A donor in a prolate valley and a parabolic well

The masses along x, y and z are 1, 1 and 2. In effective atomic units H = ½p_x² + ½p_y² + 0.25p_z² + 0.25z² − 1/r. Enclose E, the lowest level with L_z = m = 0 and even parity under z → −z, in the 3D continuum.

Bounds are rounded outwards (lower ones down, upper ones up), and each ε up to which W ≥ 0 is proved is rounded down. Gaps and percentages come from the printed numbers.

Without the attraction the spectrum starts at E₀ = 0.25, the zero-point energy of the well.

Lowering every inverse mass to 0.5 and dropping the harmonic term leaves a Coulomb level with n = 1, so E ≥ −1/(2·0.5·1²) ≥ −1.0000. The kinetic energy contains 0.25(p_x² + p_y² + p_z²) and 0.25(p_x² + p_y²). Each can take part of the charge, as a Coulomb problem in 3 and 2 dimensions with n ≥ 1 and 1/2. Shares in the ratio 0.5 : 0.125 give E ≥ −1/1.25 ≥ −0.8000. From above, the trial function e^(−λr) with nℓ = 1s has ⟨H⟩ = (5/12)λ² − λ + 0.25/λ², and λ = 1.4 gives E ≤ −0.4557.

To prove E ≥ ε, show that H − ε has no negative eigenvalue. For a share t of the kinetic energy, write H − ε = [t(p² + λ²)/2 − 1/r] + W. The bracket is diagonal in the Sturmians, which are Coulomb functions with the common exponent λ and ⟨1/r⟩ = 1. Its entries are tλn − 1, with n = radial nodes + ℓ + 1, so only the first few are negative. W is a sum of squares ‖Xψ‖². Projecting each Xψ on a few Sturmians can only lower it, and leaves a finite matrix (Bazley–Fox).

Take t = 0.5, λ = 1.55 and ε = −0.6007, so that W = 0.25(p_x² + p_y²) + 0.25z² + 0.000075. Drop the last term, which is positive. Let c₁ to c₈ be ψ's coefficients on (nℓ) = 1s, 2s, 3s, 3d, 4s, 4d, 5s, 5d. The bracket is nonnegative on all others, and on these it gives
  −0.225c₁² + 0.55c₂² + 1.325c₃² + 1.325c₄² + 2.1c₅² + 2.1c₆² + 2.875c₇² + 2.875c₈².
Projected on n ≤ 3, the term in p_x² + p_y² adds
  0.2325(c₁ + (√2/3)c₂ − (√3/3)c₃ + (√6/3)c₄ − (1/3)c₅ + (1/3)c₆)²
  + 0.2583(c₂ − (√2/2)c₅ + (√2/2)c₆)².
The term in z² adds
  0.06713(c₁ − (3√2/2)c₂ + √3 c₃ + √6 c₄ − (1/2)c₅ − c₆)²
  + 0.1678(c₂ − √6 c₃ − (4√3/5)c₄ + (3√2/2)c₅ + (9√2/5)c₆ − (√10/5)c₇ − (2√7/5)c₈)².
The sum has the diagonal 0.0746, 1.33, 2.61, 2.20, 3.03, 3.41, 2.94, 3.06. Eliminating c₈ down to c₁ gives the pivots 3.06, 2.94, 3.32, 2.81, 1.98, 1.96, 1.02, 0.0069. With no negative pivots, E ≥ −0.6007.

Now every square is projected on n ≤ N + 1 and ℓ ≤ max ℓ + 1. The upper bound is Rayleigh–Ritz's on n ≤ N, with its own λ, and both are checked in interval arithmetic.
N | max ℓ | functions | λ | t | lower | upper | gap/binding | seconds, given λ
1 | 0 | 1 | 1.8 | 0.41 | −0.65 | −0.455 | 0.25 | 0.09
2 | 1 | 2 | 1.6 | 0.47 | −0.594 | −0.464 | 0.17 | 0.09
3 | 2 | 4 | 2.5 | 0.22 | −0.558 | −0.5311 | 0.034 | 0.09
5 | 4 | 9 | 3 | 0.15 | −0.5438 | −0.53612 | 0.0098 | 0.1
7 | 6 | 16 | 3 | 0.15 | −0.5398 | −0.53685 | 0.0037 | 0.1
10 | 9 | 30 | 4 | 0.092 | −0.53796 | −0.536990 | 0.0012 | 0.1
14 | 13 | 56 | 5 | 0.06 | −0.53734 | −0.537011 | 4.2e-4 | 0.1
20 | 17 | 108 | 6 | 0.042 | −0.537110 | −0.5370152 | 1.2e-4 | 0.1
28 | 21 | 198 | 8 | 0.024 | −0.537045 | −0.5370157 | 3.7e-5 | 0.2
40 | 27 | 378 | 10 | 0.015 | −0.5370240 | −0.5370158 | 1.0e-5 | 0.5
55 | 35 | 684 | 12 | 0.01 | −0.5370186 | −0.5370158 | 3.6e-6 | 2
The binding energy obeys 0.7870158 ≤ E₀ − E ≤ 0.7870186, and relative gaps use its lower end. The earlier lower bounds fall short of the best upper one by 59% (heaviest mass), 33% (split charge) and 8.1% (the worked projection).

At N = 28 and ε = −0.537045, W = 0.488(p_x² + p_y²) + 0.238|p_z − iz|² + 0.012z² + 0.007045. Without the term in p_x² + p_y², the bound is −5.8; without |p_z − iz|², the bound is −0.95; without z², the bound is −0.5404.

Keeping only the lowest angular momenta, at N = 28 and the same λ, with t searched afresh:
max ℓ | its weight in ψ at N = 55 (uncertified) | lower | upper
0 | 0.95242 | −0.578 | −0.465
2 | 0.04489 | −0.5387 | −0.5316
4 | 0.00248 | −0.53716 | −0.53650
6 | 1.9e-4 | −0.537055 | −0.536956
8 | 1.8e-5 | −0.537046 | −0.537007

At N = 28 and λ = 8, a small t leaves more Sturmians with tλn < 1, and a large t makes W ≥ 0 fail sooner:
t | 1/(tλ) | W ≥ 0 is proved up to ε = | lower
0.002 | 62.5 | 0.1850 | none found
0.006 | 20.8 | 0.0550 | none found
0.01 | 12.5 | −0.0750 | −0.53715
0.024 | 5.21 | −0.5300 | −0.537045
0.048 | 2.60 | −1.3100 | −1.311

The best Ritz function's moments (uncertified), with the first trial's in brackets, are ⟨1/r⟩ ≈ 1.35 (1.40), ⟨x² + y²⟩ ≈ 1.33 (1.02), ⟨z²⟩ ≈ 0.276 (0.510), ⟨p_x² + p_y²⟩ ≈ 0.978 (1.31) and ⟨p_z²⟩ ≈ 1.02 (0.653).

Other levels, bounded the same way:
sector | level | lower | upper | level − E ≥ | ≤
m = 1, even in z | 1 | 0.05460 | 0.05461 | 0.59161 | 0.59163
m = 2, even in z | 1 | 0.17168 | 0.17267 | 0.70869 | 0.70969

Varying the coefficient of z²:
coefficient of z² | E₀ | binding at least | at most
0.04 | 0.1 | 0.70409 | 0.70411
0.16 | 0.2 | 0.76315 | 0.76317
0.25 | 0.25 | 0.78701 | 0.78702
0.64 | 0.4 | 0.84456 | 0.84458